Free energy of non-touching loops on the square lattice

Each edge of the infinite square lattice is empty (0) or carries a bond (1). A vertex has Boltzmann weight 2 with no bond or two bonds at a right angle; 1 with two bonds in line; and is otherwise forbidden. Bound κ = lim Z^(1/N), where Z sums these weights on a rectangle of N vertices, with the outgoing edges free. The free energy per vertex is −kT ln κ.

Bounds are rounded outwards (lower ones down, upper ones up), and the gaps between them come from the printed numbers.

Let λₙ and μₙ be the growth factors of Z per row on an open strip and on a cylinder, with rows of n vertices. Building Z column by column instead uses a matrix S that is symmetric, because the weights are mirror symmetric. Rayleigh's principle for S, with half of a strip as trial vector, gives κ^(n−m) ≥ λₙ/λₘ for even m < n, and tr Sⁿ gives κⁿ ≤ μₙ for even n (Calkin–Wilf).

Each growth factor is the top eigenvalue of a transfer matrix T, in which a row stands for the n edges that lead to the next. Rows equivalent under spatial symmetry form one class. Entry (i, j) sums the weights of all rows of class j that can follow one of class i. Rows that are forbidden, or that nothing can follow, are left out.

With no vertices a row is one free edge, so λ₀ = 2.
Strip of 1, on 0, 1: T = [3 4; 4 1], so λ₁ = 2 + √17 ≈ 6.1231.
Strip of 2, on 00, 01, 11: T = [5 12 8; 6 10 2; 8 4 1] has the characteristic factor x² − 22x + 53, so λ₂ = 11 + 2√17 ≈ 19.246.
Cylinder of 2, joined both ways round, on 00, 01, 11: T = [5 0 8; 0 10 0; 8 0 1] has the characteristic factor x² − 6x − 59, so μ₂ = 3 + 2√17 ≈ 11.246.
Strip of 3, on 000, 001, 010, 011, 101, 111: T = [9 20 8 24 12 16; 10 16 12 18 4 4; 8 24 4 8 16 4; 12 18 4 6 4 2; 12 8 16 8 2 0; 16 8 4 4 0 1] maps (23, 18, 18, 14, 14, 11) to (1391, 1086, 1068, 834, 848, 651), so 651/11 ≤ λ₃ ≤ 848/14. Numerically, λ₃ ≈ 60.048.
Cylinder of 3, on 000, 001, 011, 111: T = [9 0 36 0; 0 28 0 4; 12 0 10 0; 0 12 0 1] has the characteristic factor x² − 19x − 342, so μ₃ = (19 + √1729)/2 ≈ 30.291.
Strip of 4, on 0000, 0001, 0010, 0011, 0101, 0110, 0111, 1001, 1011, 1111: T = [17 36 24 40 32 20 48 20 48 32; 18 28 36 26 28 24 40 8 12 8; 12 36 28 32 32 4 12 24 40 8; 20 26 32 36 16 4 10 4 12 4; 16 28 32 16 36 8 8 8 12 0; 20 48 8 8 16 4 8 32 16 4; 24 40 12 10 8 4 6 8 4 2; 20 16 48 8 16 32 16 4 0 4; 24 12 40 12 12 8 4 0 6 0; 32 16 16 8 0 4 4 4 0 1] maps (30, 23, 23, 18, 18, 18, 14, 18, 14, 11) to (5602, 4376, 4304, 3366, 3364, 3348, 2618, 3420, 2632, 2051), so 3348/18 ≤ λ₄ ≤ 4376/23. Numerically, λ₄ ≈ 187.73.
Cylinder of 4, on 0000, 0001, 0011, 0101, 0111, 1111: T = [17 0 80 32 0 32; 0 64 0 0 52 0; 20 0 44 16 0 4; 16 0 32 36 0 0; 0 52 0 0 10 0; 32 0 16 0 0 1] has the characteristic factor x⁴ − 98x³ − 671x² + 85456x − 649936, so μ₄ ≈ 96.500.

Each eigenvalue lies between a Rayleigh quotient and the largest ratio (Tv)ᵢ/vᵢ of a positive vector (Collatz–Wielandt), and what follows uses those enclosures unrounded, or the exact values. The table skips some odd n, takes the best m, and gives the least gap so far in ln κ over the estimated entropy, Δ ≈ 0.550 per vertex.
n | m | κ ≥ | κ ≤ | gap/Δ | time
1 | 0 | 3.0615 | – | – | <0.01 s
2 | 0 | 3.1021 | 3.3536 | 14% | <0.01 s
3 | 2 | 3.1199 | – | 13% | <0.01 s
4 | 2 | 3.1231 | 3.1343 | 0.65% | <0.01 s
5 | 4 | 3.1246 | – | 0.56% | <0.01 s
6 | 4 | 3.12486 | 3.12547 | 0.035% | <0.01 s
8 | 6 | 3.125000 | 3.125039 | 0.0023% | <0.01 s
10 | 8 | 3.1250106 | 3.1250134 | 0.00016% | <0.01 s
12 | 10 | 3.12501144 | 3.12501165 | 1.2×10⁻⁵% | 0.03 s
14 | 12 | 3.125011503 | 3.125011520 | 9.9×10⁻⁷% | 0.1 s

Parity matters here: λ₂/λ₁ = 3.143 exceeds κ and μ₃^(1/3) = 3.1172 is below κ. The trial vector may also weight the states 0, 1 along each side of the strip: (4, 3) lifts √(λ₂/λ₀) from 3.10211 to 3.12465, and (4, 3) lifts √(λ₄/λ₂) from 3.123196 to 3.124984.

Altogether 1.1394379641 ≤ ln κ ≤ 1.1394379696. With all weights raised to the powers 1 ∓ 0.0002, μ₁₄ gives κ ≤ 3.124643281 and κ ≤ 3.125379810. As ln κ is convex in that power, chords to κ ≥ 3.125011503 bound its slope, the mean log weight per vertex: 0.589187 ≤ ⟨ln w⟩ ≤ 0.589255. So the entropy has 0.550182 ≤ ln κ − ⟨ln w⟩ ≤ 0.550251.